A strict-correlation bound on the ground state of five electrons hopping on 11 sites of a face-centred cubic lattice

A finite lattice model has five spin-polarized electrons, at most one per site. With coordinates in units of 1/√2, the sites are A (1,2,0), B (1,1,1), C (0,2,1), D (1,0,2), E (0,1,2), F (2,1,2), G (1,2,2), H (1,1,3), J (0,2,3), K (2,2,3), L (2,1,4). The softened Coulomb pair energy 300/√(r² + 4) is rounded to w = 134, 122, 113, 106, 100, 90, 83 at squared distances r² = 1, 2, 3, 4, 5, 7, 9. With n_i counting the particles on site i, the Hamiltonian is Ĥ = T + W, where W is the total repulsion and T hops with amplitude −t = −15 along the bonds AB, AC, BC, BD, BE, BF, BG, CE, CG, DE, DF, DH, EG, EH, EJ, FG, FH, FK, GH, GJ, GK, HJ, HK, HL, KL. E₀ is its lowest eigenvalue.

Bounds are rounded outwards (lower ones down, upper ones up). Gaps come from the printed numbers.

The pair energies are
    B   C   D   E   F   G   H   J   K   L
A 134 134 106 113 113 122 100 100 100  83
B     134 134 134 134 134 122 113 113 100
C         113 134 113 134 113 122 106  90
D             134 134 122 134 113 113 113
E                 122 134 134 134 113 106
F                     134 134 113 134 122
G                         134 134 134 113
H                             134 134 134
J                                 122 113
K                                     134

Upper bounds. Without hopping, the best configuration (list of occupied sites) is ACDJL, with repulsion 134 + 106 + 100 + 83 + 113 + 122 + 90 + 113 + 113 + 113 = 1087, so E₀ ≤ 1087. A trial vector from diagonalizing 462 states gives E₀ ≤ 1011.22, with ⟨n⟩ = A 0.98, B 0.21, C 0.63, D 0.43, E 0.23, F 0.31, G 0.13, H 0.19, J 0.77, K 0.20, L 0.92. Gaps are relative to the 75.78 that hopping gains.

Lower bounds. For any potential u, Ĥ = (T + Σ u_i n_i) + (W − Σ u_i n_i). The first part describes free fermions, and is at least the sum of its lowest filled levels, which are rounded down here. The second is classical, and is at least its minimum over the 462 configurations.
1. Take u = 0. The filled levels sum to −76.89 − 32.77 − 16.29 − 12.81 − 2.80 = −141.56. The classical minimum is 1087, at ACDJL. So E₀ ≥ 945.44 (gap 87%).
2. Take the mean field of the trial occupations, Σ_{j≠i} w_ij ⟨n_j⟩, rounded and shifted: u = (3, 164, 87, 106, 161, 141, 192, 171, 60, 141, 0). The filled levels sum to −3.48 − 1.76 + 49.57 + 76.93 + 91.66 = 212.92. The classical minimum is 1286 − 829 = 457, at BEGHK. So E₀ ≥ 669.92 (gap 450%).
3. Maximize over u, which is Kohn–Sham theory with the strictly correlated functional, and round: u = (0, 52, 34, 31, 51, 49, 69, 62, 32, 40, 1). The filled levels sum to −30.72 − 11.13 + 1.11 + 22.99 + 31.96 = 14.21. The classical minimum is 1130 − 144 = 986, at ABEKL (tied with ABHJK, ABHJL, ACDHK, ACDKL, ADGJL, AEFJL, BCEKL and BCFJL). So E₀ ≥ 1000.21 (gap 15%).

Before u is rounded, mixtures of the free ground states and of the classical minima share one density, A 0.91, B 0.22, C 0.45, D 0.51, E 0.29, F 0.33, G 0.16, H 0.19, J 0.62, K 0.38, L 0.94 (uncertified). The determinant of the filled levels is itself a trial state, with energy at most 1014.5. The gap of 11.01 has two sources: the trial vector lies 1.84 above step 3's sum of levels and 9.17 above its classical minimum. Eight of the vector's likeliest configurations are
configuration | repulsion W | Σu | W − Σu above its minimum | probability
ACDJL | 1087 | 98 | 3 | 0.163
ACFJL | 1103 | 116 | 1 | 0.120
ACHJL | 1123 | 129 | 8 | 0.044
AEFJL | 1119 | 133 | 0 | 0.043
ADEJL | 1115 | 115 | 14 | 0.036
ACJKL | 1104 | 107 | 11 | 0.035
ABFJL | 1125 | 134 | 5 | 0.034
ACDHL | 1120 | 128 | 6 | 0.031

Changing the hopping, with u optimized anew and each gap relative to that hopping's gain:
t | E₀ ≥, with u = 0 | E₀ ≥, best u | E₀ ≤ | gap
3 | 1058.6 | 1081.35 | 1082.95 | 40%
8 | 1011.5 | 1052.95 | 1059.19 | 22%
15 | 945.4 | 1000.21 | 1011.22 | 15%
30 | 803.8 | 875.55 | 889.76 | 7.2%
80 | 332.0 | 416.63 | 433.04 | 2.5%
300 | −1744.1 | −1652.87 | −1635.56 | 0.64%